Bounds on the charge gap of 2,2′-bithiophene in the Pariser–Parr–Pople model

The molecule is C₈H₆S₂, with the SMILES c1csc(-c2cccs2)c1. Its 10 heavy atoms, numbered in that order, have one π orbital each, and the 11 bonds are 1–2–…–9, 1–10, 4–10 and 5–9. The Hamiltonian is H = −t Σ hᵢⱼ + Σ εᵢnᵢ + U Σ nᵢ↑nᵢ↓ + Σ Vᵢⱼ(nᵢ − zᵢ)(nⱼ − zⱼ), where hᵢⱼ = Σσ (c†ᵢσ cⱼσ + h.c.) hops along a bond. Here t = 2.4 eV and U = 11.26 eV. The site energy εᵢ is −8 eV on sulfurs 3 and 9, and 0 elsewhere. The core charge zᵢ is 2 on atoms 3 and 9, and 1 elsewhere. The geometry is idealized as flat, with bonds of 1.4 Å, regular rings and radial bonds from the rings; 3–4–5–6 is trans. The last sum has each pair of atoms once. At r Å apart, Vᵢⱼ is Ohno's form U/√(1 + (Ur/14.4)²) rounded to 0.01 eV, which at the shortest distances gives 7.59 eV at 1.40 Å, 5.54 eV at 2.265 Å and 5.14 eV at 2.49 Å.

E(N) is the lowest energy of this finite lattice model with N π electrons and any spin. We bound Δ = E(13) + E(11) − 2E(12), the model's ionization energy less its electron affinity.

Bounds are rounded outwards (lower ones down, upper ones up). Differences and percentages come from the printed numbers.

The Hückel levels are −9.5620, −9.2214, −3.7315, −3.2844, −2.4000, −0.8000, 1.5902, 3.0756, 3.7034 and 4.6303 eV, so 12 free electrons close a shell below a gap of 2.3902 eV. Atom by atom, the frontier orbitals are (0.19, 0.45, −0.04, −0.32, 0.32, 0.39, −0.19, −0.45, 0.04, −0.39) at −0.8000 eV and (0.09, −0.44, 0.20, −0.34, −0.34, 0.38, 0.09, −0.44, 0.20, 0.38) at 1.5902 eV. The interaction alone is least for occupations such as 1202211200, 1202211201 and 2202211201, with 11, 12 and 13 electrons.

energy | N = 11 | N = 12 | N = 13 | second difference
free electrons | −57.1986 | −57.9986 | −56.4084 | 2.3902
least interaction energy | −5.65 | −2.73 | 10.86 | 10.67
best determinant found (upper bounds) | −35.802 | −33.470 | −21.798 | 9.340
Lanczos vector (upper bounds) | −36.917 | −34.551 | −22.712 | 9.473

The Lanczos vectors have spins 1/2, 0 and 1/2. To prove Δ > 0, lower bounds on E(11) and E(13) must add up to more than 2×(−34.551) = −69.102 eV. For each N we minimize ⟨H⟩ over moments for which ⟨A†B⟩ is a positive semidefinite matrix and ⟨A†(Σnᵢ − N)⟩ = 0, averaging over the symmetry (1↔7, 2↔8, 3↔9, 4↔5, 6↔10), and verify the dual solution in interval arithmetic. For N = 11 and 13 every multiplet has a member with total Sᶻ = ½, so that is fixed too. Rung 0 draws A and B from 1, cᵢσ, nᵢ, nᵢ↑nᵢ↓, cᵢ↑cᵢ↓ and the spins Sᵢ, and each later rung adds a family, all together with adjoints, spin-rotated images and i ↔ j.

rung | added | most moments | seconds | E(11) ≥ | E(12) ≥ | E(13) ≥ | Δ ≥ | Δ ≤
0 | – | 325 | 0.4 | −44.857 | −41.433 | −28.907 | −4.662 | 23.237
1 | nᵢ↓cᵢ↑ on the 10 atoms | 465 | 0.7 | −41.237 | −38.335 | −26.769 | 1.096 | 17.041
2 | c†ᵢσ cⱼσ′ and cᵢσ cⱼσ′ on the 11 bonds | 1355 | 8.2 | −38.766 | −35.498 | −23.877 | 6.459 | 11.367
3 | Sᶻᵢcⱼ↑ + S⁻ᵢcⱼ↓ on the 11 bonds | 1881 | 13 | −38.400 | −35.317 | −23.731 | 6.971 | 11.005
4 | nᵢcⱼ↑ on the 11 bonds | 2763 | 36 | −38.049 | −34.960 | −23.375 | 7.678 | 10.291
5 | c†ⱼ↓cᵢ↑cᵢ↓ on the 11 bonds | 3959 | 76 | −37.905 | −34.849 | −23.265 | 7.932 | 10.069

Rung 1 is the first to prove Δ > 0. By the last, 12 electrons are favoured over both 11 and 13 for every chemical potential between −34.551 + 37.905 = 3.354 and −23.265 + 34.551 = 11.286 eV. From rung 2 on, the interaction provably widens the free gap of 2.3902 eV. The last brackets on the three energies are 0.988, 0.298 and 0.553 eV wide, which makes that on Δ 2.137 eV wide, or 23% of the trial states' |Δ|.

Rung 4 gives these bounds when it is told less about the sector.

rung 4 with | E(11) ≥ | E(12) ≥ | E(13) ≥ | Δ ≥ | Δ ≤
no condition on Sᶻ | −38.411 | −34.960 | −23.674 | 7.017 | 10.291
only ⟨Σnᵢ⟩ = N | −38.412 | −34.960 | −23.674 | 7.016 | 10.291

These are some of the last rung's uncertified moments, with the symmetry-averaged trial states' in brackets.

moment | N = 11 | N = 12 | N = 13
⟨n₁⟩ | 0.975 (1.006) | 1.080 (1.083) | 1.144 (1.124)
⟨n₂⟩ | 1.131 (1.084) | 1.280 (1.280) | 1.434 (1.434)
⟨n₃⟩ | 1.223 (1.264) | 1.318 (1.316) | 1.469 (1.474)
⟨n₄⟩ | 1.183 (1.143) | 1.236 (1.238) | 1.275 (1.269)
⟨n₆⟩ | 0.988 (1.004) | 1.086 (1.083) | 1.177 (1.199)
Σ⟨nᵢ↑nᵢ↓⟩ | 2.477 (2.587) | 3.207 (3.255) | 3.846 (3.920)